Chiral XY chain in the potential 0.2(1 − cos 2x) + 0.2(1 − cos 3x)

An infinite classical chain has planar spins at angles xᵢ, and H = Σ [W(xᵢ₊₁ − xᵢ) + V(xᵢ)], with W(d) = 1 − cos(d − a) and V(x) = 0.2(1 − cos 2x) + 0.2(1 − cos 3x). Bound the least energy per site, E₀, over all configurations and mean twists, for a = 45°, 70°, 85°, 120°, 150° and 155°.

Bounds are rounded outwards (lower ones down, upper ones up). Gaps come from the printed bounds.

Give the link from x to y the energy W(y − x) + (V(x) + V(y))/2 + u(y) − u(x). For any bounded u the last two terms telescope, so the cheapest link bounds E₀ from below. The symmetry (x, y) → (−y, −x) allows an odd u, so take u = Σ bₘ sin mx, with m = 1 to n. A linear program chooses the bₘ, and interval arithmetic on a refined grid, with a bound on the curvature between its points, proves each minimum. By periodicity only |y − x − a| ≤ π matters.

For a = 45°, the trial state, from a search of periodic ones, has every x = 0°. It gives E₀ ≤ 0.29290, while states with mean steps of 51.4° and 60° lie 18% and 29% higher (such comparisons use unrounded energies, and omit rivals with periods over 7 sites, which can lie closer or slightly lower). With u = 0 a cheapest link runs from about −14° to 14°, and changes sin x by 0.48, which a chain cannot do on average. Percentages are relative to the upper bound.

n | bₘ | lower bound | gap
0 | – | 0.118 | 60%
1 | 0.15 | 0.183 | 38%
2 | 0.10, 0.14 | 0.2541 | 13%
3 | 0.196, 0.137, 0.041 | 0.28792 | 1.7%
5 | not listed | 0.29281 | 0.031%

For a = 70°, the trial state takes x = 22°, 114.7°, 180°, 245.3°, 338° and repeats 360° further on, a mean step of 72°. It gives E₀ ≤ 0.33761, while states with mean steps of 60° and 90° lie 6.6% and 12% higher. With u = 0 a cheapest link runs from about 143° to 217°, and changes sin x by −1.2. A step is skipped if the linear program's unrounded optimum gains under 0.1% on the step before.

n | bₘ | lower bound | gap
0 | – | 0.2755 | 18%
1 | – | gains under 0.1% | –
2 | 0.004, 0.017 | 0.3026 | 10%
3 | 0.0621, 0.0438, −0.0269 | 0.33258 | 1.5%
5 | not listed | 0.33643 | 0.35%
8 | not listed | 0.33757 | 0.012%

For a = 85°, the trial state takes x = 25.5°, 130.3°, 229.7°, 334.5° and repeats 360° further on, a mean step of 90°. It gives E₀ ≤ 0.32441, while states with mean steps of 102.9° and 72° lie 5.5% and 11% higher. With u = 0 a cheapest link runs from about 12° to 112°, and changes sin x by 0.72.

n | bₘ | lower bound | gap
0 | – | 0.2423 | 25%
1 | 0.0086 | 0.2484 | 23%
2 | – | gains under 0.1% | –
3 | 0.0548, 0.0153, −0.0768 | 0.31646 | 2.5%
5 | not listed | 0.32396 | 0.14%

For a = 120°, the trial state takes x = 0°, 124.5°, 235.5° and repeats 360° further on, a mean step of 120°. It gives E₀ ≤ 0.19096, while states with mean steps of 102.9° and 144° lie 72% and 90% higher. With u = 0 a cheapest link runs from about 3° to 128°, and changes sin x by 0.74.

n | bₘ | lower bound | gap
0 | – | 0.1383 | 28%
1 | 0.064 | 0.18193 | 4.7%
2 | 0.00646, −0.04708 | 0.19092 | 0.021%

For a = 150°, the trial state takes x = 13°, 180°, 347°, 482°, 598° and repeats 720° further on, a mean step of 144°. It gives E₀ ≤ 0.28674, while states with mean steps of 154.3° and 120° lie 1.6% and 13% higher. With u = 0 a cheapest link runs from about −142° to 4°, and changes sin x by 0.69.

n | bₘ | lower bound | gap
0 | – | 0.140 | 51%
1 | 0.1 | 0.1978 | 31%
2 | 0.01, −0.10 | 0.2241 | 22%
3 | −0.0268, −0.1161, 0.0652 | 0.27930 | 2.6%
5 | not listed | 0.28657 | 0.059%

For a = 155°, the trial state takes x = 4°, 180°, 356°, 521.4°, 702.2°, 841°, 959°, 1097.8°, 1278.6° and repeats 1440° further on, a mean step of 160°. It gives E₀ ≤ 0.28770, while states with mean steps of 154.3° and 180° lie 0.28% and 2.1% higher. With u = 0 a cheapest link runs from about −145° to 4°, and changes sin x by 0.64.

n | bₘ | lower bound | gap
0 | – | 0.148 | 49%
1 | 0.11 | 0.2053 | 29%
2 | 0.012, −0.111 | 0.2345 | 18%
3 | −0.029, −0.144, 0.040 | 0.2757 | 4.2%
5 | not listed | 0.28719 | 0.18%

The lower bounds took 7 s.